Temple–Kato bounds from the top down for a three-term power-law potential in two dimensions

(a) A particle in two dimensions has H = −∇² + V with V = r/5 − 4/r + 1/r² (ħ²/2m = 1). E₀ < E₁ < … are its levels among radial states. Starting from a crude lower bound on E₂, enclose E₁ and then E₀.
(b) A particle in two dimensions has H = −∇² + V with V = r/5 − 4/r + 3/r² (ħ²/2m = 1). E₀ < E₁ < … are its levels with angular momentum ℓ = 1. The rest is as in (a).

Bounds are rounded outwards (lower ones down, upper ones up), and energy variances are rounded up. Gaps and percentages come from the rounded numbers as printed.

(a) Here ∇²ψ = ψ″ + ψ′/r, with weight r.

The Kratzer potential V₀ = 1/r² − 6/r has levels eₙ = −36/(2n + 3)². Since
  r(V − V₀ − 5/4) = r²/5 − 5r/4 + 2 = (1/5)(r − 25/8)² + 3/64 ≥ 0
min–max gives E₂ ≥ −36/49 + 5/4 = 101/196 > 1/2.

Write η for a state's mean energy and σ² for its variance. For χ = (r − 5/3)φ with φ = r e^(−r), Hχ = (r²/5 − 4r/3 + 8/3 − 4/(3r))φ. Averaging over the normalized φ², ⟨rⁿ⁺¹⟩/⟨rⁿ⟩ = (n + 4)/2, so ⟨1/r²⟩ = 2/3, ⟨1/r⟩ = 2/3, ⟨r⟩ = 2, ⟨r²⟩ = 5, ⟨r³⟩ = 15 and ⟨r⁴⟩ = 105/2. Then
  ‖χ‖² = ⟨r² − 10r/3 + 25/9⟩ = 5 − 20/3 + 25/9 = 10/9
  (χ, Hχ) = ⟨r³/5 − 5r²/3 + 44r/9 − 52/9 + 20/(9r)⟩ = 3 − 25/3 + 88/9 − 52/9 + 40/27 = 4/27
  ‖Hχ‖² = ⟨r⁴/25 − 8r³/15 + 128r²/45 − 344r/45 + 32/3 − 64/(9r) + 16/(9r²)⟩ = 21/10 − 8 + 128/9 − 688/45 + 32/3 − 128/27 + 32/27 = 13/90
so η₁ = (4/27)/(10/9) = 2/15 and σ₁² = (13/90)/(10/9) − (2/15)² = 101/900. As (H − E₁)(H − 1/2) ≥ 0, E₁ ≥ 2/15 − (101/900)/(1/2 − 2/15) = −19/110 > −0.17273.

Now E₁ ≥ −1/5 serves in Temple's inequality for the lowest level. For ψ = (1 + r/3)φ with φ = r e^(−5r/3), (H + 1)ψ = (r²/15 − 53r/135 − 1/3)φ. Averaging over the normalized φ², ⟨rⁿ⁺¹⟩/⟨rⁿ⟩ = 3(n + 4)/10, so ⟨r⟩ = 6/5, ⟨r²⟩ = 9/5, ⟨r³⟩ = 81/25 and ⟨r⁴⟩ = 1701/250. Then
  ‖ψ‖² = ⟨r²/9 + 2r/3 + 1⟩ = 1/5 + 4/5 + 1 = 2
  (ψ, (H + 1)ψ) = ⟨r³/45 − 26r²/405 − 68r/135 − 1/3⟩ = 9/125 − 26/225 − 136/225 − 1/3 = −368/375
  ‖(H + 1)ψ‖² = ⟨r⁴/225 − 106r³/2025 + 1999r²/18225 + 106r/405 + 1/9⟩ = 189/6250 − 106/625 + 1999/10125 + 212/675 + 1/9 = 244649/506250
so η = −1 + (−368/375)/2 = −559/375 and σ² = (244649/506250)/2 − (184/375)² < 0.000875. Thus E₀ ≥ −559/375 − 0.000875/(−1/5 + 559/375) > −1.49135.

Since E₀ ≤ −559/375, also (H + 559/375)(H − E₁) ≥ 0, and χ gives Kato's E₁ ≤ 2/15 + (101/900)/(2/15 + 559/375) = 7397/36540 < 0.20244.

So −1.49135 ≤ E₀ ≤ −1.49066, a gap of 0.029% of the zero-point energy (2.41). Numerically (uncertified) E₀ ≈ −1.490869. On the same scale the lower bound misses it by 0.020%, and the upper by 0.0087%. The interval −0.17273 ≤ E₁ ≤ 0.20244, around the numerical 0.112100, is 23% of the numerical spacing.

(b) Writing ψ = re^(iθ)f(r) makes f a radial function in 4 dimensions, with ∇²f = f″ + 3f′/r and weight r³.

The Kratzer potential V₀ = 3/r² − 15/(2r) has levels eₙ = −225/(4(2n + 5)²). Since
  r(V − V₀ − 5/3) = r²/5 − 5r/3 + 7/2 = (1/5)(r − 25/6)² + 1/36 ≥ 0
min–max gives E₂ ≥ −25/36 + 5/3 = 35/36 > 29/30.

For χ = (r − 3)φ with φ = r^(3/2) e^(−r), (H − 1)χ = (r²/5 − 13r/5 + 10 − 57/(4r) + 27/(4r²))φ. Averaging over the normalized φ², ⟨rⁿ⁺¹⟩/⟨rⁿ⟩ = (n + 7)/2, so ⟨1/r⁴⟩ = 2/45, ⟨1/r³⟩ = 1/15, ⟨1/r²⟩ = 2/15, ⟨1/r⟩ = 1/3, ⟨r⟩ = 7/2, ⟨r²⟩ = 14, ⟨r³⟩ = 63 and ⟨r⁴⟩ = 315. Then
  ‖χ‖² = ⟨r² − 6r + 9⟩ = 14 − 21 + 9 = 2
  (χ, (H − 1)χ) = ⟨r³/5 − 16r²/5 + 89r/5 − 177/4 + 99/(2r) − 81/(4r²)⟩ = 63/5 − 224/5 + 623/10 − 177/4 + 33/2 − 27/10 = −7/20
  ‖(H − 1)χ‖² = ⟨r⁴/25 − 26r³/25 + 269r²/25 − 577r/10 + 884/5 − 3201/(10r) + 5409/(16r²) − 1539/(8r³) + 729/(16r⁴)⟩ = 63/5 − 1638/25 + 3766/25 − 4039/20 + 884/5 − 1067/10 + 1803/40 − 513/40 + 81/40 = 29/200
so η₁ = 1 + (−7/20)/2 = 33/40 and σ₁² = (29/200)/2 − (7/40)² = 67/1600. As (H − E₁)(H − 29/30) ≥ 0, E₁ ≥ 33/40 − (67/1600)/(29/30 − 33/40) = 9/17 > 0.529.

Now E₁ ≥ 13/25 serves in Temple's inequality for the lowest level. For f = φ = r e^(−r), (H + 1)f = (r/5 + 1/r)φ. Averaging over the normalized φ², ⟨rⁿ⁺¹⟩/⟨rⁿ⟩ = (n + 6)/2, so ⟨1/r²⟩ = 1/5, ⟨1/r⟩ = 2/5, ⟨r⟩ = 3 and ⟨r²⟩ = 21/2. Then
  (f, (H + 1)f) = ⟨r/5 + 1/r⟩ = 3/5 + 2/5 = 1
  ‖(H + 1)f‖² = ⟨r²/25 + 2/5 + 1/r²⟩ = 21/50 + 2/5 + 1/5 = 51/50
so η = −1 + 1 = 0 and σ² = 51/50 − 1² = 1/50. Thus E₀ ≥ −(1/50)/(13/25) = −1/26 > −0.039.

Since E₀ ≤ 0, also H(H − E₁) ≥ 0, and χ gives Kato's E₁ ≤ 33/40 + (67/1600)/(33/40) = 289/330 < 0.876.

So −0.039 ≤ E₀ ≤ 0.000, a gap of 3.8% of the height above the bottom of the well (1.03). Numerically (uncertified) E₀ ≈ −0.0154. On the same scale the lower bound misses it by 2.3%, and the upper by 1.5%. The interval 0.529 ≤ E₁ ≤ 0.876, around the numerical 0.7996, is 43% of the numerical spacing.